Two qubits, and two modes with transverse and anisotropic coupling

With Pauli matrices X, Y, Z and untruncated oscillators a and b, in units of a's quantum,
H = 1.5(Z₁ + Z₂) + a†a + 0.5b†b + 0.4(X₁ + X₂)(a + a†) + [(0.3(X₁ + X₂) + 0.15i(Y₁ + Y₂))b† + h.c.].
Bound the ground energy E from below, by sums of squares and by constraints on the ground state's moments.

Bounds are rounded outwards (lower ones down, upper ones up). Gaps and percentages come from the printed numbers, unless stated otherwise.

H is real and commutes with Z₁Z₂(−1)^(a†a + b†b) and the relabelling (2 → 1, 1 → 2). A Ritz state with up to 10 quanta gives E ≤ −3.2303219, which is S ≈ 0.230 below the uncoupled level at −3.000. Dropping the squares A†A with A = 0.4(X₁ + X₂) + a and 0.5A†A with A = 0.6(X₁ + X₂) + 0.3i(Y₁ + Y₂) + b leaves −0.77 + 1.68(Z₁ + Z₂) − 0.68X₁X₂ − 0.09Y₁Y₂, so E ≥ −4.1815, a gap of 4.1 S.

Any other squares A†A may be dropped too, if what remains acts on the qubits alone. Letting A combine a, a†, b, b† and qubit operators of the same symmetry gives −3.2487, closing 98% of that gap. Further terms in A, the best pair first, with the runners-up in brackets:
Z₁Z₂b and Z₁Z₂b†: −3.2362, 99% closed (in their place, the pair with Z₁Z₂a would reach about −3.2397 and that with X₁X₂b −3.2406).

Pruned and rounded, such a certificate is H = R + Σ Qᵢⱼvᵢ†vⱼ, with Q positive semidefinite and given by its lower triangle:
v = (X₁ + X₂, i(Y₁ + Y₂), a, a†, b, b†),
Q = [0.42; −0.37, 0.35; 0.25, −0.15, 0.92; 0.15, −0.15, 0, 0.08; 0.1, −0.05, −0.1, −0.01, 0.37; 0.2, −0.2, 0.01, 0.1, 0, 0.13].
Expanding reproduces H's terms with oscillators, here up to adjoints and relabelling:
X₁a: 0.25 + 0.15 = 0.4
X₁b: 0.1 + 0.2 = 0.3
iY₁b: 0.05 − 0.2 = −0.15
a†a: 0.92 + 0.08 = 1
b†b: 0.37 + 0.13 = 0.5
iY₁a: 0.15 − 0.15 = 0
ab: 0.01 − 0.01 = 0
b†a: −0.1 + 0.1 = 0
What remains is R = −1.75 + 0.76(Z₁ + Z₂) − 0.84X₁X₂ − 0.7Y₁Y₂, whose lowest eigenvalue gives E ≥ −3.29. This short version closes 94% of the first gap.

Allowing every A that is linear in the oscillators is the same as minimizing ⟨H⟩ over moments of degree 2 with all ⟨A†A⟩ ≥ 0, and gives −3.23044. An eigenstate also has ⟨[H, O]⟩ = 0, which that optimum violates. Of the most violated cases, these four gain most, with shares from unrounded bounds:
[H, X₁b] = −0.3 + 0.15Z₁ − 0.3X₁X₂ − 0.15iX₁Y₂ − 0.5X₁b + 3iY₁b − 0.3(Z₁b² − Z₁b†b) has the mean 7.1e-4. Imposed alone, it closes under 1% of what is left.
[H, X₁a] = −0.4 − 0.4X₁X₂ − X₁a + 3iY₁a − 0.3(Z₁ab − Z₁b†a) has the mean 6.1e-4. Imposed alone, it closes under 1% of what is left.
[H, iY₁Z₂b] = 0.15Z₂ − 0.15iY₁X₂ + 0.3(Y₁Y₂ − Z₁Z₂) + 3X₁Z₂b − 0.5iY₁Z₂b + 0.8(Y₁Y₂ab + Y₁Y₂a†b − Z₁Z₂ab − Z₁Z₂a†b) + 0.3i(Y₁X₂b² − Y₁X₂b†b) + 0.6(Y₁Y₂b² + Y₁Y₂b†b − Z₁Z₂b² − Z₁Z₂b†b) has the mean 7.3e-4. Imposed alone, it closes under 1% of what is left.
[H, iY₁Z₂a] = 0.4(Y₁Y₂ − Z₁Z₂) + 3X₁Z₂a − iY₁Z₂a + 0.8(Y₁Y₂a² + Y₁Y₂a†a − Z₁Z₂a² − Z₁Z₂a†a) + 0.3i(Y₁X₂ab − Y₁X₂b†a) + 0.6(Y₁Y₂ab + Y₁Y₂b†a − Z₁Z₂ab − Z₁Z₂b†a) has the mean 5.8e-4. Imposed alone, it closes under 1% of what is left.
A ground state has ⟨O†[H, O]⟩ ≥ 0 as well, since O cannot lower its energy. The cases that limit the fourth moments are
O = a²: ⟨0.8(X₁a†²a + X₂a†²a) + 2a†²a²⟩ ≤ 0.
O = ab: ⟨0.3(X₁a†b†a + X₂a†b†a) + 0.15i(Y₁a†b†a + Y₂a†b†a) + 0.4(X₁a†b†b + X₂a†b†b) + 1.5a†b†ab⟩ ≤ 0.
O = b²: ⟨0.6(X₁b†²b + X₂b†²b) + 0.3i(Y₁b†²b + Y₂b†²b) + b†²b²⟩ ≤ 0.

In the table O runs over the products whose commutator fits the degree, and ⟨Oᵢ†[H, Oⱼ]⟩ is a positive matrix. A row keeps the bound from a subset of its constraints if that came out higher.
constraints | moments | lower bound | gap/S | time
degree 2: squares | 46 | −3.23044 | 5.1e-4 | 10 ms
and [H, O] | 46 | −3.230360 | 1.7e-4 | 10 ms
and O†[H, O] | 46 | −3.230360 | 1.7e-4 | 30 ms
degree 4: squares alone | 197 | −3.23044 | 5.1e-4 | 80 ms
and O†[H, O] for O = a², ab, b² | 197 | −3.230348 | 1.1e-4 | 80 ms
and [H, O] | 197 | −3.2303267 | 2.1e-5 | 90 ms
and O†[H, O] | 197 | −3.2303245* | 1.1e-5 | 0.3 s
*Proved, but the solver was too inaccurate to tell whether these constraints give more.
Squares of degree 4 alone gain nothing, as their quartic terms cannot cancel. The solver's residuals are bounded with the ground state's ‖aᵏψ‖ ≤ 0.8ᵏ and ‖bᵏψ‖ ≤ 1.8ᵏ, which follow from taking those powers for O. Maximizing ⟨H⟩ under the last row's constraints gives E ≤ −3.2303198 with no trial state.

With ⟨H⟩ held below the Ritz bound, the sixth row encloses these moments of the equal mixture of ground states:
moment | first row's optimum (uncertified) | proved
⟨Z₁⟩ | −0.923 | [−0.9236, −0.9235]
⟨X₁a⟩ | −0.161 | [−0.1609, −0.1608]
⟨X₁b⟩ | −0.200 | [−0.1998, −0.1996]
⟨iY₁b⟩ | 0.115 | [0.1152, 0.1153]
⟨a²⟩ | 0.129 | [0.1286, 0.1288]
⟨a†a⟩ | 0.062 | [0.0616, 0.0618]
⟨b†b⟩ | 0.090 | [0.0894, 0.0896]